Rotating before bounding: the transverse-field Ising model on a square

Each site has a spin ½ with Pauli matrices X, Y, Z, and a string is a product of these. Enclose the lowest eigenvalue E₀ of
  (a) H = −2Z₁Z₂ − 3Z₁Z₄ − 3Z₂Z₃ − 3Z₃Z₄ − 3X₁ − 3X₂ − 2X₃ − 3X₄
  (b) H = −Z₁Z₂ − Z₁Z₄ − 4Z₂Z₃ − 2Z₃Z₄ − 3X₁ − 5X₂ − X₃ − 3X₄

Bounds, including intermediate ones, are rounded outwards (lower ones down, upper ones up). Percentages come from the rounded numbers as printed.

(a) A sum Σ aP of mutually anticommuting strings squares to Σ a², so it is at least −√(Σ a²). Splitting the terms into such groups,
  −3X₁ − 2Z₁Z₂ ≥ −√(9 + 4) = −√13
  −3X₂ − 3Z₂Z₃ ≥ −√(9 + 9) = −3√2
  −2X₃ − 3Z₃Z₄ ≥ −√(4 + 9) = −√13
  −3X₄ − 3Z₁Z₄ ≥ −√(9 + 9) = −3√2
and E₀ ≥ −6√2 − 2√13 ≥ −15.6964.

A unitary U = exp(iθG/2) keeps the spectrum but changes this bound, so G and θ can be chosen to improve it. A string P that anticommutes with G becomes U†PU = cP + i·sPG, where c = cos θ and s = sin θ. G = Y₂Z₃ with c = 0.6, s = −0.8 sends
  −2Z₁Z₂ → −1.2Z₁Z₂ + 1.6Z₁X₂Z₃, −3Z₂Z₃ → −1.8Z₂Z₃ + 2.4X₂, −3X₂ → −1.8X₂ − 2.4Z₂Z₃, −2X₃ → −1.2X₃ + 1.6Y₂Y₃
and gives H′ = −1.2Z₁Z₂ + 1.6Z₁X₂Z₃ − 3Z₁Z₄ − 4.2Z₂Z₃ + 0.6X₂ − 3Z₃Z₄ − 3X₁ − 1.2X₃ + 1.6Y₂Y₃ − 3X₄.
G = Z₁Y₄ with c = 0.6, s = −0.8 sends
  −3Z₁Z₄ → −1.8Z₁Z₄ + 2.4X₄, −3Z₃Z₄ → −1.8Z₃Z₄ + 2.4Z₁Z₃X₄, −3X₁ → −1.8X₁ + 2.4Y₁Y₄, −3X₄ → −1.8X₄ − 2.4Z₁Z₄
and gives H″ = −1.2Z₁Z₂ + 1.6Z₁X₂Z₃ − 4.2Z₁Z₄ + 0.6X₄ − 4.2Z₂Z₃ + 0.6X₂ − 1.8Z₃Z₄ + 2.4Z₁Z₃X₄ − 1.8X₁ + 2.4Y₁Y₄ − 1.2X₃ + 1.6Y₂Y₃.

Grouping again,
  −1.8X₁ + 2.4Z₁Z₃X₄ − 4.2Z₁Z₄ ≥ −5.162
  0.6X₂ − 1.2Z₁Z₂ + 1.6Y₂Y₃ ≥ −2.089
  −1.2X₃ + 1.6Z₁X₂Z₃ − 4.2Z₂Z₃ ≥ −4.652
  0.6X₄ − 1.8Z₃Z₄ + 2.4Y₁Y₄ ≥ −3.06
so E₀ ≥ −14.963.

For an upper bound, use the original H and take these blocks side by side (unnormalized, with Z = 1 on ↑):
  7|↑↑⟩ + 2|↑↓⟩ + 2|↓↑⟩ + |↓↓⟩ on sites 1 and 4, with ⟨X₁⟩ = ⟨X₄⟩ = 16/29, ⟨Z₁⟩ = ⟨Z₄⟩ = 24/29, ⟨Z₁Z₄⟩ = 21/29
  6|↑↑⟩ + |↑↓⟩ + 2|↓↑⟩ + |↓↓⟩ on sites 2 and 3, with ⟨X₂⟩ = 13/21, ⟨Z₂⟩ = ⟨Z₂Z₃⟩ = 16/21, ⟨X₃⟩ = 8/21, ⟨Z₃⟩ = 19/21
A term's mean is the product of its parts' means in the blocks. This gives ⟨H⟩ = −2·(24/29)·(16/21) − 3·(21/29) − 3·(16/21) − 3·(19/21)·(24/29) − 3·(16/29) − 3·(13/21) − 2·(8/21) − 3·(16/29) = −8462/609 ≤ −13.8949.

Hence −14.963 ≤ E₀ ≤ −13.8949, a gap of 7.7% of the trial energy's depth below the spectrum's mean (at 0). Numerically (uncertified) E₀ ≈ −14.4398, so the upper bound has 51% of the slack.

(b) Grouping the terms,
  −3X₁ − Z₁Z₂ ≥ −√(9 + 1) = −√10
  −5X₂ − 4Z₂Z₃ ≥ −√(25 + 16) = −√41
  −3X₄ − 2Z₃Z₄ ≥ −√(9 + 4) = −√13
  −X₃ − Z₁Z₄ ≥ −2 (term by term)
and E₀ ≥ −2 − √10 − √13 − √41 ≥ −15.1710.

G = Y₂Z₃ with c = 0.6, s = −0.8 sends
  −Z₁Z₂ → −0.6Z₁Z₂ + 0.8Z₁X₂Z₃, −4Z₂Z₃ → −2.4Z₂Z₃ + 3.2X₂, −5X₂ → −3X₂ − 4Z₂Z₃, −X₃ → −0.6X₃ + 0.8Y₂Y₃
and gives H′ = −0.6Z₁Z₂ + 0.8Z₁X₂Z₃ − Z₁Z₄ − 6.4Z₂Z₃ + 0.2X₂ − 2Z₃Z₄ − 3X₁ − 0.6X₃ + 0.8Y₂Y₃ − 3X₄.

Grouping again,
  −3X₁ − Z₁Z₄ ≥ −3.163
  0.2X₂ − 0.6Z₁Z₂ + 0.8Y₂Y₃ ≥ −1.02
  −0.6X₃ + 0.8Z₁X₂Z₃ − 6.4Z₂Z₃ ≥ −6.478
  −3X₄ − 2Z₃Z₄ ≥ −3.606
so E₀ ≥ −14.267.

For an upper bound, use the original H and start from the state with X₁ = X₂ = X₃ = X₄ = 1. Apply U in turn for
  G = Z₂Y₃, c₁ = 4/5, s₁ = 3/5
  G = Z₃Y₄, c₂ = 15/17, s₂ = 8/17
  G = Y₁Z₄, c₃ = 40/41, s₃ = 9/41
Only products of the fixed strings have nonzero means in the starting state, so ⟨Z₁Z₂⟩ = s₁s₂s₃ = 216/3485, ⟨Z₁Z₄⟩ = s₃ = 9/41, ⟨Z₂Z₃⟩ = s₁ = 3/5, ⟨Z₃Z₄⟩ = s₂ = 8/17, ⟨X₁⟩ = c₃ = 40/41, ⟨X₂⟩ = c₁ = 4/5, ⟨X₃⟩ = c₁c₂ = 12/17, ⟨X₄⟩ = c₂c₃ = 600/697. This gives ⟨H⟩ = −216/3485 − 9/41 − 4·(3/5) − 2·(8/17) − 3·(40/41) − 5·(4/5) − 12/17 − 3·(600/697) = −9645/697 ≤ −13.8378.

Hence −14.267 ≤ E₀ ≤ −13.8378, a gap of 3.1% of the trial energy's depth below the spectrum's mean (at 0). Numerically E₀ ≈ −13.9691, so the lower bound has 69% of the slack.